Which solvable potential comes closest to the Hulthén potential?

In the continuum in three dimensions, H = −½∇² + V(r) in atomic units, with V(r) = −0.05/(e^(0.05r) − 1). With n radial nodes, bound the levels (n = 0, ℓ = 3), (n = 1, ℓ = 2), (n = 2, ℓ = 1) and (n = 0, ℓ = 4) by pointwise comparison with solvable potentials. Errors, in brackets, are relative to the binding energy.

Bounds are rounded outwards (lower ones down, upper ones up); bounds on U − W may have an extra margin. Errors and the gap come from the printed numbers.

Let U be V plus the centrifugal term. If U − W ≥ c everywhere, min–max puts each level above c plus W's level, and U − W ≤ c puts it below. Each c is proved in interval arithmetic, for rounded parameters. Only some of the forms tried are listed. On each side the last is the best, leaving aside any that barely improves on a simpler one. Errors are measured from the middle of the node count's interval.

For n = 0, ℓ = 3, U = −0.05/(e^(0.05r) − 1) + 6/r², and a validated node count gives −0.0100620 < E < −0.0100619.
- The Eckart form, W = ½[s(s − 1)α²/sinh²(αr) − bα coth(αr)], has the level ½[−b²/(2n + 2s)² − α²(n + s)²] if b > 2α(n + s)². With α = 0.028, s = 4 and b = 2.03: W = 0.004704/sinh²(0.028r) − 0.02842 coth(0.028r) and U − W ≥ 0.0283193, tightest at r ≈ 19. Adding ½[−(2.03/8)² − 0.112²] ≈ −0.0384665 gives E ≥ −0.010148 (0.86%).
- The Coulomb form, W = ½[s(s − 1)/r² − b/r], has the level ½[−b²/(2n + 2s)²]. With s = 4 and b = 1.88: W = 6/r² − 0.94/r and U − W ≤ 0.017972, tightest at r ≈ 17. Adding ½[−(1.88/8)²] ≈ −0.027613 gives E ≤ −0.00964 (4.2%).
- Eckart, with α = 0.025, s = 4 and b = 1.99: W = 0.00375/sinh²(0.025r) − 0.024875 coth(0.025r) and U − W ≤ 0.0259328, tightest at r ≈ 25. Adding ½[−(1.99/8)² − 0.1²] ≈ −0.0359383 gives E ≤ −0.010005 (0.57%).
- From above, the search found no gain from moving s away from 4 in the Coulomb form.
The gap is 1.4%. This is how far the two best curves lie from U:
r | 8.3 | 13 | 19 | 26 | 36
probability inside r | 2% | 17% | 52% | 84% | 98%
Eckart, below | 0.000509 | 0.000091 | 4×10⁻⁷ | 0.000067 | 0.000227
Eckart, above | 0.000305 | 0.000107 | 0.000020 | 4×10⁻⁷ | 0.000036

For n = 1, ℓ = 2, U = −0.05/(e^(0.05r) − 1) + 3/r², and a validated node count gives −0.010668 < E < −0.010667.
- Eckart, with α = 0.027, s = 3 and b = 2.02: W = 0.002187/sinh²(0.027r) − 0.02727 coth(0.027r) and U − W ≥ 0.0269, tightest at r ≈ 18. Adding ½[−(2.02/8)² − 0.108²] ≈ −0.0377101 gives E ≥ −0.01082 (1.4%).
- Coulomb, with s = 3 and b = 1.88: W = 3/r² − 0.94/r and U − W ≤ 0.01798, tightest at r ≈ 17. Adding ½[−(1.88/8)²] ≈ −0.02761 gives E ≤ −0.0096 (10%).

For n = 2, ℓ = 1, U = −0.05/(e^(0.05r) − 1) + 1/r², and a validated node count gives −0.011059 < E < −0.011058.
- Eckart, with α = 0.026, s = 2 and b = 2.01: W = 0.000676/sinh²(0.026r) − 0.02613 coth(0.026r) and U − W ≥ 0.025811, tightest at r ≈ 18. Adding ½[−(2.01/8)² − 0.104²] ≈ −0.0369713 gives E ≥ −0.01117 (1.0%).
- Coulomb, with s = 2 and b = 1.88: W = 1/r² − 0.94/r and U − W ≤ 0.01798, tightest at r ≈ 17. Adding ½[−(1.88/8)²] ≈ −0.02761 gives E ≤ −0.0096 (13%).
- Eckart, with α = 0.025, s = 2 and b = 2: W = 0.000625/sinh²(0.025r) − 0.025 coth(0.025r) and U − W ≤ 0.0261681, tightest at r = 0. Adding ½[−(2/8)² − 0.1²] ≈ −0.036250 gives E ≤ −0.01008 (8.8%).

For n = 0, ℓ = 4, U = −0.05/(e^(0.05r) − 1) + 10/r², and a validated node count gives −0.0010159 < E < −0.0010158.
- Eckart, with α = 0.034, s = 5 and b = 2.2: W = 0.01156/sinh²(0.034r) − 0.0374 coth(0.034r) and U − W ≥ 0.037371, tightest at r ≈ 28 and ∞. Adding ½[−(2.2/10)² − 0.17²] ≈ −0.038650 gives E ≥ −0.00128 (26%).
- The Pöschl–Teller form, W = ½[α²s(s − 1)/sinh²(αr) − α²b(b + 1) sech²(αr)], has the level ½[−α²(b − s − 2n)²] if b > s + 2n. With α = 0.045, s = 3.42 and b = 4.48: W = 0.008379855/sinh²(0.045r) − 0.02485728 sech²(0.045r) and U − W ≥ −0.000003, tightest at r ≈ 17, 35 and ∞. Adding ½[−(0.045·1.06)²] ≈ −0.001138 gives E ≥ −0.00115 (13%).
- Coulomb, with s = 5 and b = 1.66: W = 10/r² − 0.83/r and U − W ≤ 0.013307, tightest at r ≈ 30. Adding ½[−(1.66/10)²] ≈ −0.013778 gives E ≤ −0.00047 (54%).
- Eckart, with α = 0.028, s = 5.07 and b = 2.1: W = 0.0080888808/sinh²(0.028r) − 0.0294 coth(0.028r) and U − W ≤ 0.0305203, tightest at r ≈ 19. Adding ½[−(2.1/10.14)² − 0.14196²] ≈ −0.0315216 gives E ≤ −0.001001 (1.5%).

By these comparisons, the step from (n = 2, ℓ = 1) up to (n = 1, ℓ = 2) is between −0.0008 and 0.0016, which leaves their order open.